Testing second-order perturbation theory for a Coulomb-plus-quadratic potential in three dimensions

(a) A particle in three dimensions has H = −∇² + V with V = r²/5 − 2/r (ħ²/2m = 1). E₀ is its lowest energy. Let C be the energy through second order in P = r²/5. First order is too high and the second-order term is negative, which suggests E₀ ≥ C. Prove or refute this.
(b) A particle in three dimensions has H = −∇² + V with V = r²/5 − 4/r (ħ²/2m = 1). E₀ is its lowest energy with angular momentum ℓ = 1. The rest is as in (a).

Bounds are rounded outwards (lower ones down, upper ones up). Gaps and percentages come from the rounded numbers as printed.

(a) The ground state has no node, so work among radial states. Here ∇²ψ = ψ″ + 2ψ′/r, with weight r².

Without P the state is φ = e^(−r), at energy −1. Averaging over the normalized φ², ⟨rⁿ⁺¹⟩/⟨rⁿ⟩ = (n + 3)/2, so ⟨r²⟩ = 3, ⟨r³⟩ = 15/2, ⟨r⁴⟩ = 45/2 and ⟨r⁵⟩ = 315/4. Then the first order is ⟨r²/5⟩ = 3/5. The correction gφ solves −∇²g + 2g′ = 3/5 − r²/5, and matching powers gives g = −r³/30 − r²/10. The second order is
  ⟨g(P − 3/5)⟩ = ⟨−r⁵/150 − r⁴/50 + r³/50 + 3r²/50⟩ = −21/40 − 9/20 + 3/20 + 9/50 = −129/200
so C = −1 + 3/5 − 129/200 = −209/200 = −1.045.

For real W(r), integrating ‖ψ′ + Wψ‖² by parts gives H = A†A + U, with A = d/dr + W and U = V + div W − W², where div W = W′ + 2W/r (it is enough to treat ψ that vanish near r = 0). As A†A ≥ 0, E₀ ≥ inf U, and a number lies under U if the difference can be written with no negative term. With W = a, U = r²/5 − a² + (2a − 2)/r, and inf U is largest near a = 1.14. For W = 5/4,
  div W = 5/(2r) and W² = 25/16
  U = r²/5 − 25/16 + 1/(2r)
  r(U + 7/8) = r³/5 − 11r/16 + 1/2 = (1/5)r(r − 5/4)² + (1/2)(r − 1)² ≥ 0
so E₀ ≥ −7/8 = −0.875. That exceeds C, so the claim is true here.

Upper bound. The mean energy of any trial state is at least E₀. The state ψ = e^(−ar) has ⟨rⁿ⁺¹⟩/⟨rⁿ⟩ = (n + 3)/(2a), and kinetic energy a². So ⟨H⟩ = a² + 3/(5a²) − 2a, which has a minimum near a = 1.28, and a = 4/3 gives E₀ ≤ 16/9 + 27/80 − 8/3 = −397/720 < −0.551.

A more flexible state does better. Take ψ = (1 + 6r/5)φ with φ = e^(−9r/5), so that ψ′/φ = −54r/25 − 3/5. Averaging over the normalized φ², ⟨rⁿ⁺¹⟩/⟨rⁿ⟩ = 5(n + 3)/18, so ⟨1/r⟩ = 9/5, ⟨r⟩ = 5/6, ⟨r²⟩ = 25/27, ⟨r³⟩ = 625/486 and ⟨r⁴⟩ = 3125/1458. Then
  norm = ⟨36r²/25 + 12r/5 + 1⟩ = 4/3 + 2 + 1 = 13/3
  kinetic = ⟨2916r²/625 + 324r/125 + 9/25⟩ = 108/25 + 54/25 + 9/25 = 171/25
  potential = ⟨36r⁴/125 + 12r³/25 + r²/5 − 72r/25 − 24/5 − 2/r⟩ = 50/81 + 50/81 + 5/27 − 12/5 − 24/5 − 18/5 = −3799/405
and E₀ ≤ (171/25 − 3799/405)/(13/3) = −5144/8775 < −0.586.

So −0.875 ≤ E₀ ≤ −0.586, a gap of 18% of the kinetic energy (1.57). Numerically (uncertified) E₀ ≈ −0.5922. On the same scale the lower bound misses it by 18%, and the upper bounds −0.551 and −0.586 by 2.6% and 0.39%. C = −1.045 lies below the numerical E₀ by 29% of that scale.

(b) Writing ψ = rYf(r), with Y a spherical harmonic, makes f a radial function in 5 dimensions, with ∇²f = f″ + 4f′/r and weight r⁴.

Without P the state is φ = e^(−r), at energy −1. Averaging over the normalized φ², ⟨rⁿ⁺¹⟩/⟨rⁿ⟩ = (n + 5)/2, so ⟨r²⟩ = 15/2, ⟨r³⟩ = 105/4, ⟨r⁴⟩ = 105 and ⟨r⁵⟩ = 945/2. Then the first order is ⟨r²/5⟩ = 3/2. The correction gφ solves −∇²g + 2g′ = 3/2 − r²/5, and matching powers gives g = −r³/30 − 3r²/20. The second order is
  ⟨g(P − 3/2)⟩ = ⟨−r⁵/150 − 3r⁴/100 + r³/20 + 9r²/40⟩ = −63/20 − 63/20 + 21/16 + 27/16 = −33/10
so C = −1 + 3/2 − 33/10 = −14/5 = −2.8.

For real W(r), integrating ‖f′ + Wf‖² by parts gives H = A†A + U, with A = d/dr + W and U = V + div W − W², where div W = W′ + 4W/r (it is enough to treat f that vanish near r = 0). With W = a, U = r²/5 − a² + (4a − 4)/r, and inf U is largest near a = 1.34. For W = 3/2,
  div W = 6/r and W² = 9/4
  U = r²/5 − 9/4 + 2/r
  r(U + 1/2) = r³/5 − 7r/4 + 2 = (r − 5/3)²(r/5 + 23/48) + (3/16)(r − 17/9)² ≥ 0
so E₀ ≥ −1/2 = −0.5. That exceeds C, so the claim is true here.

Upper bound. The state f = e^(−ar) has ⟨rⁿ⁺¹⟩/⟨rⁿ⟩ = (n + 5)/(2a), and kinetic energy a². So ⟨H⟩ = a² + 3/(2a²) − 2a, which has a minimum near a = 1.47, and a = 3/2 gives E₀ ≤ 9/4 + 2/3 − 3 = −1/12 < −0.083.

A more flexible state does better. Take f = (1 + 3r)φ with φ = e^(−2r), so that f′/φ = 1 − 6r. Averaging over the normalized φ², ⟨rⁿ⁺¹⟩/⟨rⁿ⟩ = (n + 5)/4, so ⟨1/r⟩ = 1, ⟨r⟩ = 5/4, ⟨r²⟩ = 15/8, ⟨r³⟩ = 105/32 and ⟨r⁴⟩ = 105/16. Then
  norm = ⟨9r² + 6r + 1⟩ = 135/8 + 15/2 + 1 = 203/8
  kinetic = ⟨36r² − 12r + 1⟩ = 135/2 − 15 + 1 = 107/2
  potential = ⟨9r⁴/5 + 6r³/5 + r²/5 − 36r − 24 − 4/r⟩ = 189/16 + 63/16 + 3/8 − 45 − 24 − 4 = −455/8
and E₀ ≤ (107/2 − 455/8)/(203/8) = −27/203 < −0.133.

So −0.500 ≤ E₀ ≤ −0.133, a gap of 18% of the kinetic energy (2.06). Numerically (uncertified) E₀ ≈ −0.1443. On the same scale the lower bound misses it by 17%, and the upper bounds −0.083 and −0.133 by 3.0% and 0.55%. C = −2.8 lies below the numerical E₀ by 129% of that scale.